Spin conditions in density-matrix bounds: oxygen difluoride (OF₂) with O–F at 1.7 Å, (14e, 9o)

The model geometry is C2v, with these bond lengths in Å: each O–F 1.38. Angle: F1–O–F2 104°. From there O–F1 and O–F2 are set to 1.7 Å, the pieces moving rigidly. H is the Coulomb Hamiltonian of 14 electrons in the 9 natural orbitals of a CASSCF/cc-pVDZ solution, averaged equally over ³B₁ and ¹A₁, with 6 inner orbitals (4 a₁, 2 b₂) kept full. This finite model is defined by its integrals in double precision, and its lower bounds say nothing about the continuum.

Orbitals (C2v labels; main atomic weights):
1 (b₂): nonbonding; F 2p 99%
2 (a₁): on O; O 2s 84%, F 2p 10%
3 (b₁): π(O–F); F 2p 82%, O 2p 18%
4 (a₂): nonbonding π; F 2p 100%
5 (b₂): σ(O–F); F 2p 54%, O 2p 45%
6 (a₁): σ(O–F); O 2p 52%, F 2p 47%
7 (b₁): π*(O–F); O 2p 82%, F 2p 18%
8 (a₁): σ*(O–F); F 2p 51%, O 2p 46%
9 (b₂): σ*(O–F); O 2p 52%, F 2p 46%

The determinant Φ with occupations |222222110⟩ and unpaired spins up lies at −273.2937 hartree. E is H's lowest triplet eigenvalue, in millihartree (mEh) from there, and −E will be called the correlation energy. How much does each way of imposing the spin tighten the lower bound, and can the bounds order the triplet and the singlet of this H?

Energy bounds are rounded outwards (lower ones down, upper ones up), unless marked ≈. The gaps and percentages that follow come from the printed numbers.

⟨H⟩ is linear in the one- and two-electron density matrices (the moments), so its minimum under conditions that every state obeys is a lower bound, here certified in interval arithmetic. The minimizing moments are called the optimum. With annihilators a, occupations n = a†a and their total N, ⟨B†B⟩ ≥ 0 for any linear combination B of monomials aa (D), a†a† (Q) or a†a (G). For aaa (T1) or a†aa (T2), the three-electron terms cancel in ⟨B†B + BB†⟩ ≥ 0. T2′ is ⟨B†B + CC†⟩ ≥ 0, where C is of type a†aa and B adds single annihilators to it.

Full CI (162 ³B₁ functions) gives a state Ψ with the leading weights |222222110⟩ 0.675, |222211121⟩ 0.043, |222122201⟩ 0.039, |222212111⟩ 0.039, |222221102⟩ 0.030, |222202112⟩ 0.028 and occupations 1.998, 1.997, 1.930, 1.911, 1.779, 1.803, 1.159, 1.016, 0.407. Ψ proves E ≤ −231.000 and is numerically exact, so a lower bound's gap to that is its own slack. The lowest singlet (¹A₁, led by |222222200⟩ 0.736, |222211211⟩ 0.109) is at most −279.084 and the lowest quintet (⁵A₁, led by |222122111⟩ 0.651, |221212121⟩ 0.082) is at most −139.9.

With only ⟨X(N − 14)⟩ = 0, for X = 1 or a†a, every spin is admitted, so the singlet caps the bound at −279.084. ⟨X(S_z − 1)⟩ = 0 admits every S ≥ 1. ⟨S²⟩ = 2 on spin-averaged moments admits mixtures, such as 2/3 singlet and 1/3 quintet (2/3×0 + 1/3×6 = 2). Those trial states give 2/3×(−279.084) + 1/3×(−139.9) ≈ −232.7, which is below E and caps that bound. One can also fix ⟨S²⟩ together with any S_z of the triplet. In the top component, S_z = 1, which is Ψ's and has 8 ↑ and 6 ↓ electrons, ⟨S₋S₊⟩ = 2 − 1×2 = 0, so ⟨XS₊⟩ = 0 as well.

Lower bounds on E, with gaps over the correlation energy (– was not run):
imposed | moments | DQG | DQG+T1 | DQG+T1+T2′ | seconds | ⟨S²⟩ at DQG
no spin | 492 | −289.6 (25%) | −286.8 (24%) | −279.7 (21%) | 0.4/0.9/5.6 | 0.13
S², averaged | 492 | −273.7 (18%) | −266.8 (15%) | −246.94 (6.9%) | 0.2/0.5/4.9 | 2.00
S_z = 1 alone | 1,271 | −242.03 (4.8%) | −238.49 (3.2%) | – | 2.0/4.0 | 2.21
S², S_z = 0 | 1,271 | −273.0 (18%) | −266.0 (15%) | – | 2.0/3.9 | 2.00
S², S_z = 1, S₊ | 1,271 | −239.57 (3.7%) | −237.97 (3.0%) | −231.624 (0.27%) | 2.5/4.2/33 | 2.00

The top component closes 80% of the averaged DQG gap. In a true triplet, the projection theorem gives that component's n↑, n↓ = n/2 ± 1/2 ⟨s·S⟩ for an orbital with occupation n and spin s. At the DQG optima (uncertified):
orbital | n↑, n↓ in Ψ | top component | averaged n | averaged ⟨s·S⟩ | implied n↑, n↓
1 | 0.999, 0.999 | 0.999, 0.997 | 1.996 | 0.000 | 0.998, 0.998
2 | 0.999, 0.998 | 0.999, 0.998 | 1.996 | 0.000 | 0.998, 0.998
3 | 0.999, 0.931 | 0.998, 0.918 | 1.961 | 0.030 | 0.996, 0.966
4 | 1.000, 0.911 | 0.999, 0.890 | 1.964 | 0.025 | 0.995, 0.970
5 | 0.924, 0.855 | 0.926, 0.859 | 1.777 | 0.048 | 0.913, 0.865
6 | 0.953, 0.850 | 0.947, 0.838 | 1.747 | 0.095 | 0.921, 0.826
7 | 0.990, 0.168 | 0.988, 0.194 | 1.432 | 0.638 | 1.035, 0.397
8 | 0.879, 0.136 | 0.820, 0.152 | 0.589 | 0.612 | 0.601, −0.012
9 | 0.256, 0.151 | 0.323, 0.154 | 0.538 | 0.553 | 0.546, −0.008
No triplet has n₇↑ = 1.035, n₈↓ = −0.012 or n₉↓ = −0.008.

With S_z = 1 alone, the DQG optimum breaks ⟨XS₊⟩ = 0 for X = a†₈↓a₈↑.
term of XS₊ | Ψ | that optimum
a†₁↑a†₈↓a₈↑a₁↓ | 0.000 | 0.000
a†₂↑a†₈↓a₈↑a₂↓ | 0.000 | 0.000
a†₃↑a†₈↓a₈↑a₃↓ | −0.002 | 0.000
a†₄↑a†₈↓a₈↑a₄↓ | −0.001 | −0.001
a†₅↑a†₈↓a₈↑a₅↓ | 0.007 | 0.007
a†₆↑a†₈↓a₈↑a₆↓ | 0.005 | 0.001
a†₇↑a†₈↓a₈↑a₇↓ | −0.014 | 0.006
n₈↓ − n₈↑n₈↓ | 0.038 | 0.059
a†₈↓a†₉↑a₉↓a₈↑ | −0.032 | 0.009
sum | 0.001 (0 before rounding) | 0.081

Even in the top component, the DQG optimum violates T1, for example on orbitals 5 [σ(O–F)] and 8, 9 [σ*(O–F)]. For B = a₉↓a₈↓a₅↓ (braces are anticommutators), {B†, B} = n₅↓n₈↓n₉↓ + (1−n₅↓)(1−n₈↓)(1−n₉↓) = 1 − n₅↓ − n₈↓ − n₉↓ + n₅↓n₈↓ + n₅↓n₉↓ + n₈↓n₉↓ has the mean 0.010 in Ψ, but −0.003 in that optimum. Alone, this inequality gains next to nothing.

There too, the DQG optimum violates T2, for example on orbitals 3 [π(O–F)], 4 [nonbonding π], 7 [π*(O–F)] and 8, 9 [σ*(O–F)]. Take B₁ = a†₉↑a₇↓a₃↓ and B₂ = a†₈↑a₇↓a₄↓.
rounded mean of | Ψ | DQG
{B₁†, B₁} = n₃↓n₇↓(1−n₉↑) + (1−n₃↓)(1−n₇↓)n₉↑ = n₉↑ + n₃↓n₇↓ − n₃↓n₉↑ − n₇↓n₉↑ | 0.017 | 0.016
{B₂†, B₂} = n₄↓n₇↓(1−n₈↑) + (1−n₄↓)(1−n₇↓)n₈↑ | 0.013 | 0.004
{B₁†, B₂} = −[n₇↓ + (1−n₇↓)]a†₃↓a†₈↑a₉↑a₄↓ = −a†₃↓a†₈↑a₉↑a₄↓ | −0.014 | −0.014
In the last column the cross term's size exceeds the Cauchy–Schwarz limit √(0.016×0.004) = 0.008. For B = B₁ + B₂, ⟨B†B + BB†⟩ = 0.016 + 0.004 − 2×0.014 = −0.008, against 0.002 in Ψ. Alone, this 2×2 block gives E ≥ −239.51, closing 0.7% of the gap.

With averaged moments, the DQG optimum violates T1, for example on orbitals 6 [σ(O–F)] and 8 [σ*(O–F)]. For B = a₈↓a₈↑a₆↑, {B†, B} = n₆↑n₈↑n₈↓ + (1−n₆↑)(1−n₈↑)(1−n₈↓) = 1 − n₆↑ − n₈↑ − n₈↓ + n₆↑n₈↑ + n₆↑n₈↓ + n₈↑n₈↓ has the mean 0.067 in the averaged Ψ, but −0.040 in that optimum.

The singlet is bounded with averaged moments and ⟨S²⟩ = 0. With the top component's bounds and the two trial energies, that encloses its height above the triplet.
conditions | singlet ≥ | at least | at most
DQG | −288.26 | −288.26 − (−231.000) = −57.260 | −279.084 − (−239.57) = −39.514
DQG+T1 | −286.30 | −286.30 − (−231.000) = −55.300 | −279.084 − (−237.97) = −41.114
DQG+T1+T2′ | −279.641 | −279.641 − (−231.000) = −48.641 | −279.084 − (−231.624) = −47.460
DQG proves that the singlet is the lower of the two in these orbitals, and the last rung pins the splitting to a width of 1.181, or 2.5% of the trial energies' difference.